Barta's bound for the Heisenberg model on a 20-site fragment of the honeycomb lattice

For 20 spins 1/2, H = Σ Sᵢ·Sⱼ over 23 bonds: 1–3, 2–3, 3–4, 4–5, 4–7, 5–8, 6–7, 6–10, 7–11, 8–9, 8–12, 9–13, 10–14, 11–12, 11–15, 12–16, 13–17, 14–15, 15–18, 16–17, 16–19, 18–19, 19–20. Bound the lowest energy E with total Sᶻ = 1, and the step from E to the lowest energy with Sᶻ = 2.

Bounds are rounded outwards (lower ones down, upper ones up) unless marked “about”. Errors and the step's range come from the printed bounds.

Rotating the sublattice {3,5,7,9,10,12,15,17,19} by π about z (Marshall) makes every exchange element −1/2, so E ≥ min Hψ/ψ for any ψ > 0 on the 167,960 configurations with 9 spins down. By Lieb–Mattis the ground state has spin (11 − 9)/2 = 1, so E is its energy. If a counts antiparallel bonds, ψ = 1 has Hψ/ψ = 5.75 − a. As a is at most 23 and averages 23×2×9×11/(20×19) = 2277/190, −17.25 ≤ E ≤ −6.234.

Take ψ = tᵃ with t = 1.36. Exchanging an antiparallel bond's spins adds −½t^(the change in a) to the diagonal energy. The worst configuration at each a:
a | configurations | down spins of the worst | Hψ/ψ
23 | 1 | {3,5,7,9,10,12,15,17,19} | −5.75 − ½(7t⁻² + 8t⁻³ + 8t⁻⁴) ≥ −10.402
21 | 12 | {3,5,7,9,10,12,15,17,20} | −4.75 − ½(t² + 2t⁻¹ + 7t⁻² + 5t⁻³ + 6t⁻⁴) ≥ −10.174
20 | 76 | {3,4,7,9,10,12,15,17,19} | −4.25 − ½(t³ + 2 + 2t⁻¹ + 7t⁻² + 4t⁻³ + 4t⁻⁴) ≥ −10.516
19 | 268 | {3,5,7,9,10,11,15,17,19} | −3.75 − ½(t⁴ + 6t⁻¹ + 9t⁻² + 2t⁻³ + t⁻⁴) ≥ −10.644
18 | 928 | {3,4,6,8,13,14,15,16,19} | −3.25 − ½(t² + 6 + 5t⁻¹ + 4t⁻² + 2t⁻³) ≥ −10.492
17 | 2768 | {3,4,6,8,12,13,14,18,19} | −2.75 − ½(t² + t + 7 + 5t⁻¹ + 3t⁻²) ≥ −10.505
16 | 6691 | {3,4,7,9,10,15,16,17,19} | −2.25 − ½(t⁴ + t³ + t + 5 + 2t⁻¹ + 4t⁻² + 2t⁻³) ≥ −10.613
15 | 12,782 | {3,4,5,9,10,15,16,17,19} | −1.75 − ½(2t⁴ + t + 6 + 2t⁻¹ + 2t⁻² + 2t⁻³) ≥ −10.525
14 | 19,929 | {3,4,8,10,12,13,14,16,19} | −1.25 − ½(t⁴ + t³ + 2t² + 2t + 3 + 3t⁻¹ + 2t⁻²) ≥ −10.572
13 | 26,024 | {3,4,7,10,11,12,13,16,19} | −0.75 − ½(2t⁴ + t³ + 3t + 5 + 2t⁻²) ≥ −10.510
12 | 28,087 | {3,4,7,9,11,14,15,17,20} | −0.25 − ½(t⁴ + 3t³ + 2t² + 2t + 2 + 2t⁻²) ≥ −10.484
11 | 25,808 | {3,6,8,9,10,12,16,18,19} | 0.25 − ½(t⁴ + 4t³ + 3t² + 1 + 2t⁻²) ≥ −10.307
10 | 20,357 | {3,4,7,9,11,13,14,15,20} | 0.75 − ½(t⁴ + 4t³ + 3t² + 2) ≥ −9.766
9 | 13,291 | {4,5,7,11,13,14,15,17,20} | 1.25 − ½(2t⁴ + 4t³ + 3t²) ≥ −9.977
8 | 6936 | {4,5,6,7,10,16,17,18,19} | 1.75 − ½(3t⁴ + 2t³ + 3t²) ≥ −8.672
7 | 2810 | {1,2,3,11,12,14,15,16,17} | 2.25 − ½(4t⁴ + t³ + 2t²) ≥ −7.700
6 | 918 | {1,2,3,4,7,11,12,16,17} | 2.75 − ½(3t⁴ + 2t³ + t²) ≥ −5.822
5 | 239 | {4…10,13,14} | 3.25 − ½(3t⁴ + t³ + t²) ≥ −4.065
4 | 30 | {1,2,3,8,9,12,13,16,17} | 3.75 − ½(3t⁴ + t³) ≥ −2.640
3 | 5 | {6,7,10,11,14,15,18,19,20} | 4.25 − ½(3t⁴) ≥ −0.882
So E ≥ −10.644. Raising t worsens the row a = 16, and lowering it a = 19. Numerically, those values of a hold 13% and 13% of the true state's weight.

For comparison, H is the sum of the stars of 2 and 3 bonds around {3,5,7,9,10,12,15,17,19}, with the minima −(2 + 2)/4 and −(3 + 2)/4, so E ≥ −4×1 − 5×1.25 = −10.25.

The eigenvector certifies −9.22634 ≤ E ≤ −9.22633. Barta's and Rayleigh's bounds, each optimized, with parameters counted after symmetry and errors relative to that upper end:
  tᵃ (1 parameter, 0.4 s): −10.637 (15%) and −8.684 (5.9%)
  a factor per bond and site (40 parameters, 3 s): −10.009 (8.5%) and −8.872 (3.8%)
  + pairs at distance 2 (74 parameters, 7 s): −9.882 (7.1%) and −9.057 (1.8%)
Rayleigh's best t is about 1.567, and at its unrounded value Barta's bound is about −16.2.

With 8 spins down, such functions give [−9.434, −8.676]. So by them alone the step lies between −9.434 + 9.057 = −0.377 and −8.676 + 9.882 = 1.206, which doesn't even show its sign. That sector's eigenvector certifies [−8.78297, −8.78296], and the two eigenvectors narrow the difference to [0.44336, 0.44338].